Free energy of the spin-½ Heisenberg antiferromagnet on the sodalite net at T = 3

The infinite sodalite net has sites A to F in each cell (x,y,z). The bonds are A–B, A–C, A–D(1,0,0), A–E(0,0,−1), B–C(0,1,0), B–D, B–F(0,0,−1), C–E, C–F(1,0,0), D–E(0,1,0), D–F, E–F and their translates, where a bare letter means cell 0. Each site has Pauli matrices σ = (X, Y, Z), and H is the sum of σᵢ·σⱼ over bonds. Bound f = −T ln tr e^(−H/T) per site.

Bounds are rounded outwards (lower ones down, upper ones up). Gaps and their scale Δ come from the printed numbers, and Δ is rounded up.

Cover the lattice with copies of a tile of N sites. The product of their Gibbs states gives Nf ≤ −T ln tr e^(−H_tile/T) + ⟨cut bonds⟩ (Gibbs–Bogoliubov). For a lower bound, put bonds related by H's symmetries in one class, and divide each coupling in the tile by the share of its class that the tiles keep. H is then the mean of that tiling's symmetric images, and as f is concave in H, Nf is at least the scaled tile's free energy.

The tile 1 = A, 2 = B, 3 = C, 4 = D, 5 = E, 6 = F has these levels.
total spin 0: −4 − 2√13, −6, −2 (×2), −4 + 2√13
total spin 1: −4 − 2√5, −1 − √17 (×2), −4 (×2), −4 + 2√5, 2, −1 + √17 (×2)
total spin 2: −2, 0 (×2), 4 (×2)
total spin 3: 6
The trace is e^(3.74) + 3e^(2.82) + e^(2) + 6e^(1.71) + 6e^(4/3) + … ≈ 189.539, and the cut bonds average zero, so f ≤ −2.6222. Scaling 1–2, 1–3, 2–4, 3–5, 4–6, 5–6 by 2 makes the trace e^(7.4741) + 3e^(5.648) + e^(4) + 6e^(3.415) + 6e^(8/3) + … ≈ 2977.8, so f ≥ −3.9995.

These are the bounds from the most compact tiles found, with times that leave out that search.
N | bonds kept | f ≥ | f ≤ | time
6 | 6 of 12 | −3.9995 | −2.6222 | 0.02 s
12 | 15 of 24 | −3.6785 | −2.7526 | 2 s

Now order the sites by z, then y, then x, then letter. Give each a shield, a few earlier sites, and let h be its bonds to earlier sites. By strong subadditivity, f is at least the mean over sites of ⟨h⟩ − T[S(site and shield) − S(shield)]. Each term alone is at least −T ln λmax(R), where R is e^(−h/T) traced over the site.
A has the earlier neighbour E(0,0,−1), and R = 2.434. Its shield then grows by B(0,−1,0), F(0,0,−1), F(1,0,−1), A(−1,0,0).
B has the earlier neighbours A, F(0,0,−1), and R has eigenvalues 2.000, 3.214 (×3). Its shield then grows by A(−1,0,0), E(0,1,−1), C(−1,0,0).
C has the earlier neighbours A, B(0,−1,0), and R has eigenvalues 2.000, 3.214 (×3). Its shield then grows by D(0,−1,0), D(1,−1,0), C(−1,0,0).
D has the earlier neighbours B, A(−1,0,0), and R has eigenvalues 2.000, 3.214 (×3). Its shield then grows by C(−1,0,0), C, D(0,−1,0).
E has the earlier neighbours C, D(0,−1,0), and R has eigenvalues 2.000, 3.214 (×3). Its shield then grows by D, C(−1,0,0), F(0,−1,0).
F has the earlier neighbours E, D, C(−1,0,0), and R has eigenvalues 2.434 (×4), 4.431 (×4). Its shield then grows by E(−1,0,0), F(−1,0,0).
So −(1/2) ln(2.434 × 3.214 × 3.214 × 3.214 × 3.214 × 4.431) gives f ≥ −3.53. The Markov entropy decomposition instead minimizes that mean over density matrices that agree wherever their images under H's symmetries overlap, with shields grown to k sites. Its gap to the best tiling's f ≤ −2.7526 is given relative to Δ = 1.14, the most that the best lower bound lets f lie below −T ln 2.
k | unknown averages | f ≥ | gap/Δ | time
1 | 6 | −3.5226 | 68% | 0.3 s
2 | 7 | −3.4396 | 60% | 0.3 s
3 | 22 | −3.2987 | 48% | 0.6 s
4 | 79 | −3.2449 | 43% | 2 s
5 | 428 | −3.2177 | 41% | 13 s

These are some uncertified averages in the density matrices that attain those bounds, with a dash where none of them holds the sites.
average | k = 1 | k = 2 | k = 5
⟨XX⟩ on A, B | −0.454 | −0.447 | −0.380
⟨ZZ⟩ on A, B(0,−1,0) | 0.333 | 0.293 | 0.138
⟨ZZ⟩ on E(0,0,−1), B(0,−1,0) | – | −0.514 | −0.121
⟨ZZ⟩ on A, F(0,0,−1) | 0.333 | 0.333 | 0.181

With translations as the only lattice symmetry, k = 4 gives −3.2579. For comparison, the high-temperature series −T ln 2 − 3T⁻¹ − 2T⁻² + 5T⁻³ is no bound. It is set beside the bounds on f here.
T | k = 4 ≥ | tiles ≤ | series
12 | −8.582 | −8.481 | −8.579
6 | −4.713 | −4.495 | −4.691
3 | −3.245 | −2.752 | −3.116
3/2 | −3.095 | −2.202 | −2.447
3/4 | −3.183 | −2.111 | 3.776